Raising a lower bound with many small moment matrices: one Mg–Se σ bond and one unpaired electron of MgSe⁺ at 2.70 Å

MgSe⁺, with its nuclei 2.70 Å apart along z. We keep 3 electrons in 3 atom-centred combinations of ROHF/def2-SVP orbitals of the doublet, and freeze the other 42. They are 1 = s(Mg), 2 = sp(Se→Mg), 3 = p(Se).

Let a_p and b_p remove an up and a down electron from orbital p, and E_pq = a_p†a_q + b_p†b_q. Then H = Σ h_pq E_pq + ½ Σ (pq|rs) (E_pq E_rs − δ_qr E_ps) is defined by these rounded integrals, with h_pq = h_qp and (pq|rs) = (qp|rs) = (rs|pq). Any others are set to zero. That can drop small repulsion integrals, apart from their mean field, which we add to h. With that and the rounding, this H is only a model of the active space. Energies are in millihartree.
h11 = −984, h22 = −1307, h33 = −1196, h12 = −163
(11|11) = 323, (11|22) = 255, (11|33) = 222, (22|22) = 489, (22|33) = 394, (33|33) = 421
(12|12) = 10, (13|13) = 7, (23|23) = 32
(11|12) = 23, (22|12) = 11
(13|23) = 4

E₀ is the lowest energy of this finite-basis H for 3 electrons with total spin 1/2. ⟨H⟩ is linear in the moments γ_pq = ⟨E_pq⟩ and Γ(pq|rs) = ⟨E_pq E_rs⟩ − δ_qr γ_ps, the spin-free one- and two-electron reduced density matrices (RDMs). As H is real, we can take the state to be real, with γ_pq = γ_qp and Γ(pq|rs) = Γ(rs|pq) = Γ(qp|sr). Minimizing ⟨H⟩ over all values of the moments that meet a chosen set of necessary conditions is a semidefinite program, and gives a lower bound (the variational 2-RDM method, or bootstrap).

Our operators are the excitations E_pq, the triplet excitations M_pq = √6 b_p†a_q, the singlet pairs S_pq = b_q a_p + b_p a_q, the triplet pairs T_pq = √6 a_q a_p, the hole pairs S† and T†, and c_p = √2 a_p and c†. The square roots only clear fractions. Averaging a state over all directions of its spin leaves γ and Γ unchanged, so we always do so, for trial states too. Then γ and Γ determine the averages of our operators' products. Normal ordering gives
⟨E_pq†E_rs⟩ = δ_pr γ_qs + Γ(qp|rs)
⟨M_pq†M_rs⟩ = 3δ_pr γ_qs − Γ(qp|rs) − 2Γ(qs|rp)
⟨S_pq†S_rs⟩ = Γ(pr|qs) + Γ(ps|qr)
For holes, add 2δ_pq w_rs + 2δ_rs w_pq − δ_ps w_rq − δ_rq w_ps to each Γ(pq|rs), where w = δ − γ.

The N-representability conditions that we impose are:
- Sum rules, two for the number of electrons and one for the total spin: R = Σ γ_pp − 3, R_pq = Σ_r Γ(pq|rr) − 2γ_pq and V = Σ Γ(pq|qp) are zero.
- Box bounds: 0 ≤ γ_pp ≤ 2, 0 ≤ Γ(pp|qq) ≤ 4, and any other γ is within ±1 and Γ within ±2.
- ⟨A†A⟩ ≥ 0 for each single operator A above.
- The square O†O has ⟨O†O⟩ ≥ 0 for every real combination O of the operators in a chosen basis, so that their moment matrix ⟨A†B⟩ is positive semidefinite. It has a block for each type of operator, and the constant 1 counts as type E. Complete blocks give the P (S, T), Q (S†, T†) and G (E, M) conditions.

This H is small enough to diagonalize, so we do that first. To make a trial state, we take the main kets of the exact lowest state, and optimize and round their amplitudes. This trial state, which we don't normalize, gives an upper bound. In its kets, pq creates the singlet pair a_p†b_q† + a_q†b_p†, pp creates a_p†b_p†, and a lone p creates a_p†.
ψ = 50|12 3⟩ + 48|22 3⟩ + 28|11 3⟩ + 4|23 1⟩
Its energy is U ≈ −2865.877, and its correlation energy, counted from the determinant of its most occupied natural orbitals, is 10.0. The orbitals hold 0.80, 1.20 and 1.00 electrons. By the gap we mean U minus the lower bound, and by a gain or loss a rise or fall of the lower bound. We also solve with complete blocks beforehand, and use that bound and E₀ to judge our progress and decide when to stop.

We start with an empty basis. The bound is then −3145.0.

Small matrices are cheaper than large ones, so instead of enlarging that basis we now choose small sets of operators of one type, and require each set's own moment matrix to be positive semidefinite. Sets may overlap. A step can start a new set, extend one, or merge two, and its cost is the number of new entries below the diagonal. At each step we look for moves that would rule out the current minimizer, and shortlist them by cheap estimates that use ψ. We try each candidate by solving again, and keep the one that gains most for its cost. Those that we show or work through are picked afterwards: the best of each sort of move, and a random sample of the others. Choices are made before rounding, and ties or very near ties are broken arbitrarily. Gains, losses and computed bounds follow from the rounded gaps, so a very small gain or loss shows as zero. Moments, matrix entries, weights and other diagnostics are each rounded from unrounded values, so they can disagree in the last digits, or show as zero when small. Numbers are computed in floating point unless they are called proved. Proved bounds are rounded outwards, and the windows between them come from the printed numbers, as do percentages. By the minimizer we mean the optimal moments, taken near their analytic centre if they aren't unique.

Step 1, showing only what we keep:
step | gap | choice | cost | gain
1 | 279.1 | start {S11†, S12†} | 1 | 70.1

The dual solution is a certificate: it writes ⟨H⟩ as the bound plus nonnegative terms, such as weighted squares. A term's slack is its value in ψ, so the slacks add up to the gap and show where the bound, or ψ, falls short. In a tight certificate, an operator's square can therefore have a large weight only if the operator nearly annihilates ψ. A certificate's split into squares isn't unique, so squares that we quote in different places can come from different splits.

Step 2. The gap is 209.0. We try 21 candidates, and show 6.
Terms with most slack, taking at most one from each block: 32(2 + Γ(23|23)) has 64; 10(2 + Γ(12|12)) has 23; 22(2 − Γ(12|33)) has 23.
The off-diagonal moments that lower the minimizer's energy most, relative to ψ, are Γ(23|23) = −2 (0.00 in ψ; coefficient 32 in ⟨H⟩, counting every term with this moment), Γ(12|22) = −0.85 (0.60 in ψ; coefficient 22 in ⟨H⟩), Γ(12|12) = −2 (0.35 in ψ; coefficient 10 in ⟨H⟩) and γ12 = 1 (0.95 in ψ; coefficient −326 in ⟨H⟩).
The minimizer has Γ(23|23) = −2 (0.00 in ψ; coefficient 32 in ⟨H⟩), γ22 = 1.02, γ33 = 1, Γ(22|22) = 0.05 and Γ(33|33) = 0. For O = S22† + S33†,
⟨O†O⟩ = [4 − 4γ22 + 2Γ(22|22)] + [4 − 4γ33 + 2Γ(33|33)] + 4Γ(23|23) = 0.02 + 0.00 − 8.00 = −7.98, against 0.41 in ψ.
candidate | a violated O | ⟨O†O⟩ | in ψ | cost | gain
add S33† to {S11†, S12†} | S11† + S33† | −7.9 | 1.2 | 2 | 29.8
start {S11, S22} | S11 + S22 | −7.9 | 3.0 | 1 | 20.0
start {S11†, S33†} | S11† + S33† | −7.9 | 1.2 | 1 | 14.0
start {S12†, S22†, S33†} | S22† + S33† + 0.9 S12† | −21 | 0.1 | 3 | 114.2
start {S12†, S33†} | S33† + 0.9 S12† | −6.4 | 1.0 | 1 | 15.6
start {S22†, S33†} | S22† + S33† | −8.0 | 0.41 | 1 | 64.0
We start {S22†, S33†}.

Step 3. The gap is 145.0. We try 18 candidates, and show 4.
Terms with most slack: 10(2 + Γ(12|12)) has 23; 22(2 − Γ(12|33)) has 23; 8.0(2 + Γ(13|23)) has 16.
Off the diagonal, the energy is lowered most by Γ(12|22) = −0.85 (0.60 in ψ; coefficient 22 in ⟨H⟩), Γ(12|12) = −2 (0.35 in ψ; coefficient 10 in ⟨H⟩), γ12 = 1 (0.95 in ψ; coefficient −326 in ⟨H⟩) and Γ(13|23) = −2 (0.00 in ψ; coefficient 8 in ⟨H⟩).
The minimizer has Γ(13|13) = −2 (0.00 in ψ; coefficient 7 in ⟨H⟩), Γ(11|11) = 0 and Γ(33|33) = 0. For O = S11 + S33,
⟨O†O⟩ = 2Γ(11|11) + 2Γ(33|33) + 4Γ(13|13) = 0.00 + 0.00 − 8.00 = −8.00, against 0.41 in ψ.
candidate | a violated O | ⟨O†O⟩ | in ψ | cost | gain
add S22† to {S11†, S12†} | S11† + S22† | −7.9 | 3.0 | 2 | 54.6
start {S11, S22} | S11 + S22 | −7.9 | 3.0 | 1 | 20.0
start {S11, S33} | S11 + S33 | −8.0 | 0.41 | 1 | 14.0
start {S12†, S22†} | S22† + 0.9 S12† | −5.9 | 0.12 | 1 | 33.4
We start {S12†, S22†}.

Step 4. The gap is 111.6. We try 18 candidates, and show 8.
candidate | a violated O | ⟨O†O⟩ | in ψ | cost | gain
merge {S11†, S12†} and {S12†, S22†} | S11† + S22† | −7.4 | 3.0 | 1 | 21.2
merge {S22†, S33†} and {S12†, S22†} | S33† + 0.8 S12† | −5.3 | 0.76 | 1 | 16.8
add S33† to {S11†, S12†} | S11† + S33† | −7.5 | 1.2 | 2 | 29.0
start {E13, E32} | E32 + 0.8 E13 | −2.4 | 1.0 | 1 | 12.3
start {E23, E31} | E23 + 0.8 E31 | −2.6 | 0.64 | 1 | 14.4
start {M12, M21} | M21 − 0.9 M12 | −10 | 4.0 | 1 | 18.8
start {S11, S22} | S11 + 0.9 S22 | −6.6 | 2.6 | 1 | 19.9
start {S12, S33} | S33 + 0.8 S12 | −5.3 | 0.76 | 1 | 14.8
We merge {S11†, S12†} and {S12†, S22†}.

Step 5. The gap is 90.4. We try 18 candidates, and show 7.
candidate | a violated O | ⟨O†O⟩ | in ψ | cost | gain
merge {S22†, S33†} and {S11†, S12†, S22†} | S33† + 0.8 S11† + 0.6 S12† | −11 | <0.1 | 2 | 30.5
add S33† to {S11†, S12†, S22†} | S11† + S33† | −7.5 | 1.2 | 3 | 30.5
start {E13, E23} | E23 + 0.8 E13 | −2.6 | 0.03 | 1 | 14.6
start {M13, M32} | M13 − 0.9 M32 | −7.9 | 3.2 | 1 | 11.7
start {M21, M33} | M21 − 0.7 M33 | −3.2 | 2.1 | 1 | 10.6
start {M31, M32} | M31 − 0.8 M32 | −3.7 | 0.08 | 1 | 16.3
start {S13†, S23†} | S23† + 0.8 S13† | −3.1 | 0.03 | 1 | 18.0
We start {S13†, S23†}.

Step 6. The gap is 72.4. We try 18 candidates, and show 8.
Off the diagonal, the energy is lowered most by γ12 = 1 (0.95 in ψ; coefficient −326 in ⟨H⟩), Γ(13|23) = −2 (0.00 in ψ; coefficient 8 in ⟨H⟩) and Γ(13|13) = −2 (0.00 in ψ; coefficient 7 in ⟨H⟩).
candidate | a violated O | ⟨O†O⟩ | in ψ | cost | gain
merge {S22†, S33†} and {S11†, S12†, S22†} | S33† + 0.8 S11† + 0.7 S12† | −12 | <0.1 | 2 | 30.5
add S12† to {S22†, S33†} | S33† + 0.8 S12† | −5.3 | 0.76 | 2 | 16.7
add S33† to {S11†, S12†, S22†} | S33† + 0.9 S11† | −6.7 | 1.0 | 3 | 30.5
start {E13, E32} | E32 + 0.8 E13 | −2.4 | 1.0 | 1 | 12.2
start {E23, E31} | E23 + 0.8 E31 | −2.6 | 0.64 | 1 | 13.9
start {M13, M31} | M13 − M31 | −10 | 2.8 | 1 | 11.6
start {S11, S33} | S11 + S33 | −8.0 | 0.41 | 1 | 14.0
start {S12, S33} | S33 + 0.8 S12 | −5.3 | 0.76 | 1 | 14.6
We merge {S22†, S33†} and {S11†, S12†, S22†}.

Step 7. The gap is 41.9. We try 18 candidates, and show 6.
Terms with most slack: 250(1 − γ12) has 14; the square of S11† + 0.82 S22† + 0.76 S12† + 0.4 S33† with weight 15 has 9; 33Γ(11|11) has 7.
The minimizer has Γ(13|32) = 0.14 (−0.46 in ψ; coefficient 8 in ⟨H⟩), Γ(23|32) = −0.94 (−0.67 in ψ; coefficient 32 in ⟨H⟩), Γ(11|33) = 0.90, Γ(12|33) = 0.71, Γ(13|31) = −0.06 and Γ(22|33) = 1.09. For O = S23 − 0.7 S13,
⟨O†O⟩ = [Γ(22|33) + Γ(23|32)] + 0.49[Γ(11|33) + Γ(13|31)] − 1.4[Γ(12|33) + Γ(13|32)] = 0.15 + 0.41 − 1.19 = −0.63, against 0.078 in ψ.
candidate | a violated O | ⟨O†O⟩ | in ψ | cost | gain
start {E21, E22} | E22 − 0.9 E21 | −0.32 | 0.15 | 1 | 1.3
start {M11, M21, M33} | M21 + 0.5 M11 + 0.3 M33 | −1.4 | 0.23 | 3 | 28.4
start {M21, M33} | M21 + 0.3 M33 | −0.22 | 0.87 | 1 | 0.6
start {S11, S12, S22} | S11 − 0.9 S12 + 0.8 S22 | −1.9 | 0.28 | 3 | 17.6
start {S13, S23} | S23 − 0.7 S13 | −0.63 | 0.078 | 1 | 3.6
start {T13†, T23†} | T13† + 0.9 T23† | −1.7 | 0.17 | 1 | 24.3
We start {T13†, T23†}.

Step 8. The gap is 17.56. We try 14 candidates, and show 5.
Slack in each block or other part of the certificate, leaving out any that rounds to zero: box bounds 2.8, single operators 3.2, S† 7.5, T† 4.1.
Off the diagonal, the energy is lowered most by Γ(23|23) = −0.10 (0.00 in ψ; coefficient 32 in ⟨H⟩), Γ(12|22) = 0.49 (0.60 in ψ; coefficient 22 in ⟨H⟩), Γ(13|13) = −0.12 (0.00 in ψ; coefficient 7 in ⟨H⟩) and Γ(13|31) = −0.42 (−0.32 in ψ; coefficient 7 in ⟨H⟩).
candidate | a violated O | ⟨O†O⟩ | in ψ | cost | gain
start {M11, M22} | M22 + 0.8 M11 | −0.17 | 0.092 | 1 | 1.87
start {M12, M21} | M21 + 0.6 M12 | −0.27 | 0.009 | 1 | 5.03
start {M21, M22} | M21 − 0.7 M22 | −0.74 | 0.035 | 1 | 10.32
start {S11, S22} | S11 − 0.4 S22 | −0.32 | 0.040 | 1 | 9.83
start {S11, S33} | S11 + 0.9 S33 | −0.37 | 0.41 | 1 | 1.42
We start {M21, M22}.

Step 9. The gap is 7.24. We try 15 candidates, and show 7.
Slack by part: single operators 0.1, M 0.8, S† 3.3, T† 3.0.
Terms with most slack: the square of T23† + 0.9 T13† with weight 35 has 3.1; the square of S12† + 0.88 S11† + 0.59 S22† + 0.56 S33† with weight 35 has 2.1; the square of S23† + 0.65 S13† with weight 54 has 1.2.
Off the diagonal, the energy is lowered most by Γ(23|32) = −0.701 (−0.670 in ψ; coefficient 32 in ⟨H⟩), Γ(23|23) = −0.027 (0.000 in ψ; coefficient 32 in ⟨H⟩), Γ(12|12) = 0.28 (0.35 in ψ; coefficient 10 in ⟨H⟩) and Γ(13|13) = −0.05 (0.00 in ψ; coefficient 7 in ⟨H⟩).
The minimizer has Γ(11|22) = 0.672 (0.60 in ψ), Γ(12|21) = 0.67 (0.59 in ψ; coefficient 10 in ⟨H⟩), γ11 = 0.823, Γ(11|11) = 0.15 and Γ(11|12) = 0.356. For O = M21 + 0.5 M11,
⟨O†O⟩ = [3γ11 − 2Γ(11|22) − Γ(12|21)] + 0.25[3γ11 − 3Γ(11|11)] − 3Γ(11|12) = 0.455 + 0.505 − 1.068 = −0.108, against 0.021 in ψ.
candidate | a violated O | ⟨O†O⟩ | in ψ | cost | gain
add M11 to {M21, M22} | M21 + 0.5 M11 | −0.11 | 0.021 | 2 | 2.93
add M12 to {M21, M22} | M12 + 0.9 M22 | −0.19 | 0.032 | 2 | 2.84
start {E31, E32} | E31 − E32 | −0.031 | 0.030 | 1 | 0.24
start {M11, M21} | M21 + 0.5 M11 | −0.11 | 0.021 | 1 | 2.86
start {S11, S12} | S11 − 0.5 S12 | −0.072 | 0.0083 | 1 | 0.70
start {S12, S22} | S22 − 0.9 S12 | −0.12 | 0.012 | 1 | 1.78
start {S12, S33} | S33 − 0.1 S12 | −0.010 | 0.012 | 1 | 0.04
We start {M11, M21}.

Step 10. The gap is 4.38. We try 18 candidates, and show 5.
The minimizer has Γ(23|32) = −0.82 (−0.67 in ψ; coefficient 32 in ⟨H⟩), Γ(13|32) = −0.39 (−0.46 in ψ; coefficient 8 in ⟨H⟩), γ11 = 0.82, γ12 = 0.94, γ22 = 1.18 and Γ(13|31) = −0.19. For O = E32 − 0.8 E31,
⟨O†O⟩ = [γ22 + Γ(23|32)] + 0.64[γ11 + Γ(13|31)] − 1.6[γ12 + Γ(13|32)] = 0.360 + 0.403 − 0.880 = −0.117, against 0.053 in ψ.
candidate | a violated O | ⟨O†O⟩ | in ψ | cost | gain
merge {M21, M22} and {M11, M21} | M11 + M22 | −0.026 | 0.025 | 1 | 0.07
add M11 to {M21, M22} | M11 + M22 | −0.026 | 0.025 | 2 | 0.07
add M12 to {M21, M22} | M21 + 0.6 M12 | −0.0094 | 0.0090 | 2 | 0.08
add M33 to {M11, M21} | M21 + 0.6 M11 + 0.1 M33 | −0.055 | 0.015 | 2 | 1.62
start {E31, E32} | E32 − 0.8 E31 | −0.12 | 0.053 | 1 | 0.95
We start {E31, E32}.

Steps 11 to 16, showing only what we keep:
step | gap | choice | cost | gain
11 | 3.43 | start {S11, S12} | 1 | 0.79
12 | 2.638 | add S33 to {S11, S12} | 2 | 0.624
13 | 2.014 | add M33 to {M11, M21} | 2 | 0.414
14 | 1.600 | start {M11, M12} | 1 | 0.339
15 | 1.261 | merge {M21, M22} and {M11, M21, M33} | 2 | 0.175
16 | 1.086 | merge {M11, M12} and {M11, M21, M22, M33} | 3 | 0.651

We stop here, because the gap meets our target of 0.702. We did try 4 more candidates, which would have gained up to 0.018, but we leave them out. We end with 6 sets and 22 entries, for which the bound is −2866.312 and the gap is 0.435:
set | loss if removed
E31, E32 | 0.000
M11, M12, M21, M22, M33 | 3.53
S11, S12, S33 | 0.580
S13†, S23† | 0.361
S11†, S12†, S22†, S33† | 66.4
T13†, T23† | 0.000
Merging all the sets of each type would take 30 entries and leave a gap of 0.435.

Completing every block, which gives all of P, Q and G, would leave a gap of 0.406. Adding the T1 and T2 conditions as well, ⟨O†O + OO†⟩ ≥ 0 for every cubic O, would leave 0.022.

For a proof in whole numbers, we take the conditions that we chose, and leave out operators or split blocks wherever that loses little. We then search for whole numbers near their sum-of-squares certificate for 40⟨H⟩, by lattice reduction and simulated annealing, having found nothing good enough for 20⟨H⟩. Each Gram matrix Z below is given by its lower triangle. It is positive semidefinite, since in Gaussian elimination every pivot is positive, and so Σ Z_AB ⟨A†B⟩ ≥ 0.

M21: 2039
M22: −1466 1085
M12: −1012 811 853
M11: 755 −595 −642 495
M33: 150 −113 −99 75 13
Pivots: 2039, 31, 126, 0.13, 0.19

S11: 176
S33: 113 131
S12: −100 −62 57
Pivots: 176, 58, 0.10

S23†: 414
S13†: 262 166
Pivots: 414, 0.19

S11†: 1683
S33†: −43 1507
S22†: −1418 320 1276
S12†: 835 142 −657 441
Pivots: 1683, 1506, 28, 0.09

Sum rules: −31583 R + 4020 R11 − 422 R12 + 10276 R22 + 4844 R33 + 207 V
Subtract the averages of all these from 40⟨H⟩. For example, these coefficients of 40⟨H⟩ split as follows:
γ12: −13040 = −12648 (M) − 1236 (S†) + 844 (sum rules)
Γ(11|12): 1840 = −678 (M) − 400 (S) + 3340 (S†) − 422 (sum rules)
Γ(12|21): 400 = −512 (M) + 57 (S) + 441 (S†) + 414 (sum rules)
Γ(12|22): 880 = 3930 (M) − 2628 (S†) − 422 (sum rules)
Γ(23|32): 1280 = 452 (M) + 414 (S†) + 414 (sum rules)
The remainder is −114655 + 132Γ(33|33), which by the box bounds is at least −114655.
So E₀ ≥ −114655/40. The computed bound was −2866.312, so this shorter proof gives up 0.063.

With the trial state, we have proved −2866.375 ≤ E₀ ≤ −2865.877, a window of 0.498, or 5.0% of ψ's correlation energy. Our earlier diagonalization gave E₀ ≈ −2865.899, so the lower bound is off by 0.476 and the upper by 0.022.